Sharing out the kinetic energy in LiH₄⁶⁺ as a centred tetrahedron

Nucleus 1 (charge 3) is at the origin; nuclei 2–5 (charge 1) are 2 from the origin along (1,1,1), (1,−1,−1), (−1,1,−1) and (−1,−1,1). They are held fixed. An electron in ℝ³, at distances r₁, …, r₅ from them, has H = −½Δ − 3/r₁ − 1/r₂ − 1/r₃ − 1/r₄ − 1/r₅ in atomic units. How well do fragments of fewer than 5 nuclei bound its ground energy E from below?

Bounds are rounded outwards (lower ones down, upper ones up). Gaps, and the percentages of them closed, come from the printed bounds.

The point group Td makes the sites within {2–5} equivalent. The distances are
site | to 1 | to 2 | to 3 | to 4 | to 5
1 | 0 | 2 | 2 | 2 | 2
2 | 2 | 0 | 3.27 | 3.27 | 3.27

If H is an average of Hamiltonians with charges on fewer sites, E is at least the average of their ground energies, since H's ground state is a trial state for each of these fragments. If each fragment's weight is shared among its images under Td, it's enough to match the total charges 3 on {1} and 4 on {2–5}. Single atoms do best with charge 7 each and the weights 3/7 and 4/7, which gives E ≥ −24.5. For more sites, a search with linear programs picks weights, and charges in steps of 0.5. Pairs are certified in spheroidal coordinates, larger fragments by Birman–Schwinger.

With nearest-neighbour pairs:
−½Δ − 3/r₁ − 4/r₂ (sites 2 apart) ≥ −9.51, weight 1
Its images average to H, so E ≥ −9.51.

With all pairs:
−½Δ − 3.5/r₁ − 3.5/r₂ (sites 2 apart) ≥ −7.95, weight 6/7
−½Δ − 3.5/r₂ − 3.5/r₃ (sites 3.27 apart) ≥ −7.20, weight 1/7
The charges add up: (6/7)(3.5) = 3 on {1}; (6/7)(3.5) + (1/7)(7) = 4 on {2–5}. So E ≥ −(6/7)(7.95) − (1/7)(7.20) ≥ −7.85.

With triples:
−½Δ − 3.5/r₁ − 3.5/r₂ (sites 2 apart) ≥ −7.95, weight 1/2
−½Δ − 2.5/r₁ − 2/r₂ − 2/r₃ (sites 2, 2, 3.27 apart) ≥ −5.17, weight 1/4
−½Δ − 2.5/r₁ − 2.5/r₂ − 2.5/r₃ ≥ −5.72, weight 1/4
The charges add up: (1/2)(3.5) + (1/4)(2.5) + (1/4)(2.5) = 3 on {1}; (1/2)(3.5) + (1/4)(4) + (1/4)(5) = 4 on {2–5}. So E ≥ −(1/2)(7.95) − (1/4)(5.17) − (1/4)(5.72) ≥ −6.70.

With quadruples:
−½Δ − 3/r₁ ≥ −4.5, weight 3/19
−½Δ − 3.5/r₁ − 3.5/r₂ (sites 2 apart) ≥ −7.95, weight 8/19
−½Δ − 2.5/r₁ − 2/r₂ − 2/r₃ − 2/r₄ (sites 2, 2, 2, 3.27, 3.27, 3.27 apart) ≥ −6.17, weight 8/19
The charges add up: (3/19)(3) + (8/19)(3.5) + (8/19)(2.5) = 3 on {1}; (8/19)(3.5) + (8/19)(6) = 4 on {2–5}. So E ≥ −(3/19)(4.5) − (8/19)(7.95) − (8/19)(6.17) ≥ −6.66.

All 5 nuclei together, with 20 Sturmian shells each, give −6.515 ≤ E ≤ −6.478 in 2.3 s. Gaps are measured from −6.478.
fragments | site sets tried | lower | gap/(−E) | previous gap closed | added time
atoms | 2 | −24.5 | 278% | – | –
nearest-neighbour pairs | 1 | −9.51 | 47% | 83% | 0.3 s
all pairs | 2 | −7.85 | 21% | 55% | 0.1 s
triples | 2 | −6.70 | 3.4% | 84% | 8.4 s
quadruples | 2 | −6.66 | 2.8% | 18% | 5.7 s

By weight, the chosen pairs are 2.18 apart, against 2.76 over all 10 pairs. Searching again without one pair and its equivalents takes −7.85 to −13.12 for {1,2} and −9.51 for {2,3}. The pair bound lets each fragment choose its own state, with these uncertified moments:
state | ⟨−½Δ⟩ | ⟨1/r⟩ at 1 | ⟨1/r⟩ at 2–5
{1,2}, charges 3.5, 3.5 | 5.82 | 1.97 | 1.97
{2,3}, charges 3.5, 3.5 | 6.11 | – | 1.90
all 5 | 4.5 | 3.00 | 0.500
On average they pay 5.86 of kinetic energy for 13.7 of attraction, where the real state pays 4.5 for 11.0.

The nuclei repel by at least 7.837, so the −9.51 from nearest-neighbour pairs, unlike the atoms' bound, puts this geometry above −4.5, the energy of Li²⁺ and 4 distant bare nuclei.